How heavy a positive particle must be to bind to (p, μ⁻)

Particle 1 is p with mass 8.88, and particle 3 is μ⁻ with mass 1, in units of the muon's mass. Particle 2 has particle 1's charge and a mass m ≤ 8.88. All are nonrelativistic point charges in continuous space, and with ħ = e = 1,
H = p₁²/17.76 + p₂²/(2m) + p₃²/2 − 1/r₁ − 1/r₂ + 1/r₁₂,
where r₁ and r₂ are measured from particle 3 and p₃ = −p₁ − p₂. H has a level below the 1s energy of (p, μ⁻) exactly when m exceeds a critical mass m*. Enclose m*.

Bounds are rounded outwards (lower ones down, upper ones up), with the k from which M ≥ 0 rounded up and each k at which ⟨M⟩ = 0 down. The bounds on m* and their gap come from the printed numbers.

Scaling. The pair's reduced mass is 0.898785. In its Bohr units, with k = 0.898785/m, binding means that M = 0.101215p₁²/2 + k p₂²/2 + 0.898785p₃²/2 − 1/r₁ − 1/r₂ + 1/r₁₂ + ½ has a negative level.

No binding. M is linear in the inverse masses, so it is 0.101215 times a system with particle 3 fixed plus 0.898785 times one with particle 1 fixed, and k can be shared out between them. In the first, Cauchy–Schwarz gives 1/r₁₂ ≥ Π/d(r₂), where Π projects on particle 1's 1s state, in which r₁₂ has the mean d(r) = r + 1/r − (1/r + ½)exp(−2r). The zero-energy solution in 1/d − 1/r has no node at k = 1.58, and outside Π the energy is at least ⅜ − 1/3.16 > 0. In the second, particle 3's energy is at least the certified H₂⁺ curve, in which the zero-energy solution has no node at k = 1.39. So M ≥ 0 from k = 0.101215 × 1.58 + 0.898785 × 1.39 ≤ 1.41 on, and m* ≥ 0.637.

Binding. A trial function has ⟨M⟩ < 0 for every k below the one at which ⟨M⟩ vanishes, and the largest such k is a generalized eigenvalue. That proves binding only if k ≥ 0.101215, since for m > 8.88 the pair (2, 3) would set the threshold. The functions are
ψ = P(Ω) exp(−r₁ − 0.63r₁₂) + P(Ω) exp(−0.7r₂ − 0.96r₁₂) + P(Ω − 1) exp(−r₁ − 0.031r₁₂),
where each P(n) is any polynomial of degree n in r₁, r₂, r₁₂ (absent for n < 0).
Ω | terms | ⟨M⟩ = 0 at k | m* ≤ | ⟨r₁⟩ | ⟨r₂⟩ | seconds
0 | 2 | −0.7402 | none | 2.89 | 2.18 | 0.01
1 | 9 | 0.2176 | 4.131 | 1.50 | 46.5 | 0.01
2 | 24 | 0.4266 | 2.107 | 1.51 | 35.4 | 0.04
3 | 50 | 0.4610 | 1.950 | 1.51 | 74.9 | 0.09
4 | 90 | 0.4651 | 1.933 | 1.51 | 77.5 | 0.3
5 | 147 | 0.4671 | 1.925 | 1.51 | 102 | 0.9
6 | 224 | 0.4675 | 1.923 | 1.50 | 116 | 2
7 | 324 | 0.4679 | 1.921 | 1.50 | 135 | 5
The mean distances are the trial function's. At Ω = 5, leaving out exp(−0.7r₂ − 0.96r₁₂) gives k = 0.4648 and leaving out exp(−r₁ − 0.031r₁₂) gives k = 0.4165.

So 0.637 ≤ m* ≤ 1.921, a gap of 67% of the upper end. For some real particles:
particle 2 | m | k | verdict
e⁺ | 0.004836 | 186 | doesn't bind
μ⁺ | 1 | 0.899 | undecided
π⁺ | 1.321 | 0.680 | undecided
K⁺ | 4.672 | 0.192 | binds
p | 8.88 | 0.101 | binds